Two proposed lower bounds for masses 2, 1 and 1 and charges −1, −1 and 8

In the 3D continuum (ħ = 1), three particles with masses 2, 1 and 1 and charges −1, −1 and 8 have
H = p₁²/4 + p₂²/2 + p₃²/2 + 1/r₁₂ − 8/r₁₃ − 8/r₂₃.
E is the bottom of the spectrum at zero total momentum, with no exchange symmetry imposed.
Test these claims.
(a) Give each attracted particle half of p₃²/2, for reduced masses 1 and 2/3, and drop the repulsion: E ≥ −1·8²/2 − (2/3)·8²/2.
(b) With reduced masses the bare state is exp(−16r₁₃/3 − 4r₂₃), where ⟨r₁₂⟩ ≤ 0.4825. Bazley's projection gives E ≥ −112/3 + min(1/0.4825, 12).

Final and intermediate bounds are rounded outwards (lower ones down, upper ones up), with their coefficients rounded in the safe direction. Gaps come from the printed bounds.

1. A trial state. Any state's mean energy bounds E from above. Put r₁₂ = x + y, r₁₃ = x + z, r₂₃ = y + z, with volume r₁₂r₁₃r₂₃ dx dy dz. For the weight exp(−αx − βy − γz), let Π = αβγ. In units of 1/Π³, the overlap (the integral of 1) is 2(α + β + γ)(αβ + αγ + βγ) − 4Π, and the integral of 1/r₁₂ is 2α²β² + (α + β + γ)Π. By parts, ψ = e^(−F) has ⟨p²⟩ = ⟨∇²F⟩/2. Take ψ = exp(−2r₁₂ − 13r₁₃/2 − 4r₂₃).
ψ² has (α, β, γ) = (17, 12, 21), Π = 4284 and overlap 2·50·813 − 4·4284 = 64164. 1/r₁₂ gives 2·204² + 214200 = 297432, 1/r₁₃ gives 2·357² + 214200 = 469098 and 1/r₂₃ gives 2·252² + 214200 = 341208.
Then p₁² gives 2·297432 + (13/2)·469098 = 3644001, p₂² gives 2·297432 + 4·341208 = 1959696 and p₃² gives (13/2)·469098 + 4·341208 = 4413969. The kinetic energy is (1/4)·3644001 + (1/2)·1959696 + (1/2)·4413969 = 16391331/4 and the net attraction is −297432 + 8·469098 + 8·341208 = 6185016.
Multiplying the exponents by λ gives ⟨H⟩ ≤ 63.8650λ² − 96.3938λ. At λ ≈ 0.7547, E ≤ −96.3938²/(4·63.8650) ≤ −36.372.

2. A bound that holds. Since p₃² = (p₁ + p₂)² = p₁²/6 − p₂²/5 + 1.2((5/6)p₁ + p₂)², the kinetic energy is at least that of masses 3/2 and 5/4 around a fixed centre. Without 1/r₁₂ the ground state is exp(−12r₁₃ − 10r₂₃), at −48 − 40 = −88, and the next level is 30 higher. The bare ground state has ⟨r₁₂⟩ = 3/24 + 3/20 − (3·12² + 7·12·10 + 3·10²)/(2·22³) ≤ 0.2012, so by Cauchy–Schwarz 1/r₁₂ is at least 1/0.2012 times its projector. That lifts this one state and leaves the next level where it is.
E ≥ −88 + min(1/0.2012, 30) = −41764/503 ≥ −83.030.

3. The claims.
(a) comes to −53.334 (rounded down), and is sound. The two atoms don't commute, but a sum of operators is at least the sum of their minima.
(b) comes to −35.261 (rounded down), and is false: the trial state lies at least 1.111 below it. That state isn't an eigenfunction without repulsion. The term p₁·p₂ takes both signs, and a correlated state can make it negative.

Result: −53.334 ≤ E ≤ −36.372. Relative to the trial state's total binding, 36.372, the gaps are 128% (Bazley) and 46.6% (claim (a)).